A waveguide of width 4 with two bulges

x | 0 | 2 | 3 | 7 | 10 | 11 | 14 | 16 | 18
ceiling | 4 | 7 | 5 | 3 | 3 | 5 | 5 | 2 | 4
floor | 0 | 0 | 0 | 0 | 0 | 0 | 0 | 0 | 0

Two hard walls run straight between these heights, and level beyond them. Bound the eigenvalues λₙ of −∇² below the continuum.

Bounds are rounded outwards (lower ones down, upper ones up), and all levels with the potential V are rounded down. Gaps and percentages come from the printed numbers.

The continuum's edge is π²/16 = 0.6168503. A cross-section of width w costs at least V = π²/w², so the lowest level of −f″ + Vf is a lower bound. Trial states f(x) times the local transverse ground state instead see W = V + (π²(a² + ab + b²)/3 + (a − b)²/4)/w², where a and b are the floor's and ceiling's slopes. So every level of −f″ + Wf is an upper bound (Born–Huang).

x | w | a, b | Ww²
0 to 2 | 4 to 7 | 0, 3/2 | 7π²/4 + 9/16 = 17.83
2 to 3 | 7 to 5 | 0, −2 | 7π²/3 + 1 = 24.03
3 to 7 | 5 to 3 | 0, −1/2 | 13π²/12 + 1/16 = 10.75
7 to 10 | 3 | 0, 0 | π² = 9.870
10 to 11 | 3 to 5 | 0, 2 | 7π²/3 + 1 = 24.03
11 to 14 | 5 | 0, 0 | π² = 9.870
14 to 16 | 5 to 2 | 0, −3/2 | 7π²/4 + 9/16 = 17.83
16 to 18 | 2 to 4 | 0, 1 | 4π²/3 + 1/4 = 13.41

At the energy edge − κ², the solution that decays on the left starts with f′/f = κ. By Sturm, a level lies lower exactly if f has a node or ends with f′/f < −κ. In unit steps, integrate with each step's least V at κ = 0.44, and with its largest W at κ = 0. The integration carries unrounded values.

to x | w there | least V | f′/f | largest W | f′/f
1 | 11/2 | 0.326 | 0.234 | 1.115 | 0.429
2 | 7 | 0.201 | −0.005 | 0.590 | 0.280
3 | 5 | 0.201 | −0.246 | 0.961 | 0.471
4 | 9/2 | 0.395 | −0.366 | 0.531 | 0.258
5 | 4 | 0.487 | −0.472 | 0.672 | 0.249
6 | 7/2 | 0.617 | −0.522 | 0.878 | 0.398
7 | 3 | 0.806 | −0.339 | 1.195 | 0.663
8 | 3 | 1.097 | 0.298 | 1.097 | 0.685
9 | 3 | 1.097 | 0.684 | 1.097 | 0.691
10 | 3 | 1.097 | 0.792 | 1.097 | 0.692
11 | 5 | 0.395 | 0.424 | 2.670 | 1.377
12 | 5 | 0.395 | 0.277 | 0.395 | 0.457
13 | 5 | 0.395 | 0.194 | 0.395 | 0.145
14 | 5 | 0.395 | 0.138 | 0.395 | −0.082
15 | 7/2 | 0.395 | 0.096 | 1.456 | 0.621
16 | 2 | 0.806 | 0.402 | 4.459 | 1.920
17 | 3 | 1.097 | 0.718 | 3.352 | 1.663
18 | 4 | 0.617 | 0.537 | 1.490 | 1.019

The first ends above −0.44 with no node, so no level is below 0.4232. The second fails to show binding. These and finer steps give these levels, where with V only the first is a bound:

step | levels with V | with W
1 | 0.4255, 0.5543 | unbound
1/4 | 0.4668, 0.5972 | unbound
1/32 | 0.4814, 0.61141 | unbound

Cutting off a lead 1.5 widths down with a Robin wall of coefficient κ leaves a tail that costs at least its threshold minus κ². So λₙ is at least the smaller of that and the cut region's n-th level, which finite elements bound by Lehmann–Goerisch. The same functions, with tails that decay at the rate κ, give upper bounds. Binding is the edge minus the upper bound.

n | κ | lower | upper | binding/edge | gap/binding
1 | 0.2618 | 0.548263 | 0.548269 | 11.1% | 0.0087%

Neumann cuts at x = 0 and 18 leave level 2 at or above 0.6988, so exactly one level lies below the edge. Of the binding energy of λ₁, in steps of 1/32, V gives 198%, and W gives nothing. The stepped V also has one spurious level.